Young-diagram inequalities for the SU(5) J₁–J₃ chain

For each n ∈ ℤ, the site aₙ has five states (colours), P swaps two sites, and

H = Σₙ [P(aₙ, aₙ₊₁) + P(aₙ, aₙ₊₃)].

Bound the ground-state energy per site, e, in exact rationals.

Bounds are rounded outwards (lower ones down, upper ones up), but values after ≈ are rounded to the nearest. The gap and percentages come from the printed bounds.

Averaged over n, let x = ⟨P(aₙ, aₙ₊₁)⟩ and y = ⟨P(aₙ, aₙ₊₃)⟩, so that e = x + y. A block here is two groups of sites, with one coupling inside each and one between them. The sum P(A) of all swaps in a group equals Σ(column − row) over the boxes of its Young diagram, which has at most five rows and is written by row lengths. The swaps across are P(A; B) = P(A ∪ B) − P(A) − P(B), and α⊗β → γ gives the diagrams of A, B and A ∪ B. A block's lowest level is a linear inequality on the means, and a linear program combines these.

Single bonds give x ≥ −1 and y ≥ −1, so e ≥ −1 − 1 = −2. Such blocks of three, four, five or six gain nothing in x and y alone.

Bring in the uncoupled p = ⟨P(aₙ, aₙ₊₄)⟩, which must cancel in the end:
- 2P(a₁, a₅; a₂) − P(a₁, a₅) is least for [11]⊗[1] → [111], at 2(−3 + 1) − (−1) = −3, tied with [2]⊗[1] → [21], so 2x + 2y − p ≥ −3.
- P(a₁, a₃, a₅, a₆; a₂, a₄) − P(a₂, a₄) is least for [1111]⊗[2] → [21111], at (−9 + 6 − 1) − 1 = −5, tied with [211]⊗[11] → [21111], [211]⊗[2] → [2211] and [22]⊗[2] → [222], so 4x + 2y + p ≥ −5.
Then e = (1/6)(2x + 2y − p) + (1/6)(4x + 2y + p) + (1/3)y ≥ −1/2 − 5/6 − 1/3 = −5/3 ≈ −1.6667. An optimal point is x = −2/3, y = −1, p = −1/3.

Bring in the uncoupled q = ⟨P(aₙ, aₙ₊₂)⟩ and r = ⟨P(aₙ, aₙ₊₆)⟩, which must cancel in the end:
- 2P(a₂, a₃, a₄, a₅; a₁, a₆) + P(a₂, a₃, a₄, a₅) is least for [1111]⊗[2] → [21111], at 2(−9 + 6 − 1) + (−6) = −14, tied with [211]⊗[11] → [21111], so 7x + 5y + 4p + 6q ≥ −14.
- P(a₁, a₅, a₆; a₂, a₃, a₄) is least for [111]⊗[21] → [21111], at −9 + 3 − 0 = −6, tied with [21]⊗[111] → [21111], so 2x + 3y + p + 3q ≥ −6.
- 3P(a₁, a₃, a₇; a₄) − P(a₁, a₃, a₇) is least for [111]⊗[1] → [1111], at 3(−6 + 3) − (−3) = −6, tied with [21]⊗[1] → [211] and [3]⊗[1] → [31], so 3x + 6y − p − q − r ≥ −6.
- 4P(a₁, a₃, a₅, a₇; a₄) − P(a₁, a₃, a₅, a₇) is least for [1111]⊗[1] → [11111], at 4(−10 + 6) − (−6) = −10, tied with [211]⊗[1] → [2111], [31]⊗[1] → [311] and [4]⊗[1] → [41], so 8x + 8y − 2p − 3q − r ≥ −10.
- P(a₁, a₃, a₅; a₂, a₄, a₇) is least for [111]⊗[21] → [21111], at −9 + 3 − 0 = −6, tied with [21]⊗[111] → [21111], so 4x + 2y + p + q + r ≥ −6.
Then e = (1/167)(7x + 5y + 4p + 6q) + (2/167)(2x + 3y + p + 3q) + (12/167)(3x + 6y − p − q − r) + (6/167)(8x + 8y − 2p − 3q − r) + (18/167)(4x + 2y + p + q + r) ≥ −14/167 − 12/167 − 72/167 − 60/167 − 108/167 = −266/167 ≈ −1.5928. An optimal point is x = −124/167, y = −142/167, p = −52/167, q = −92/167, r = −78/167.

All two-group blocks of up to six among seven consecutive sites, with 6 unknowns, give e ≥ −14/9 ≈ −1.5556 from 4 inequalities, a separate certificate that is not printed. The uncoupled p, q and r were picked with hindsight, by trying subsets of the means in this program's certificate.

From above, take products of antisymmetrized blocks. A swap is −1 inside one, and between blocks its mean is the chance of equal colours. Periods of 1, 2, 3, 4 and 5 sites were searched.
- Single sites, repeated every two sites: give colour 1 to a₁ and colour 2 to a₂. Then x = 0 and y = 0, so e ≤ 0.
- Pairs, repeated every five sites: antisymmetrize a₂a₃ in colours {1, 2} and a₄a₅ in colours {3, 4}; give colour 5 to a₁. Then x = (3×0 − 2×1)/5 = −2/5 and y = 0, so e ≤ −2/5 = −0.4.
- Up to five sites, repeated every five sites: antisymmetrize a₁a₂a₃a₄a₅ in a singlet. Then x = (−4×1 + 1/5)/5 = −19/25 and y = (−2×1 + 3×1/5)/5 = −7/25, so e ≤ −26/25 = −1.04.

Numerically, weighted clusters of 7 sites certify e ≥ −1.472 (0.3 s), and a matrix-product state of bond dimension 32 certifies e ≤ −1.114 (14 s). The gap between the rational bounds −14/9 (from all two-group blocks) and −26/25 is 0.516, about 34% of the best upper bound's depth below the infinite-temperature energy of 0.4.

The matrix-product state has x = −0.767, y = −0.347, p = 0.021, q = −0.422 and r = 0.178 (uncertified).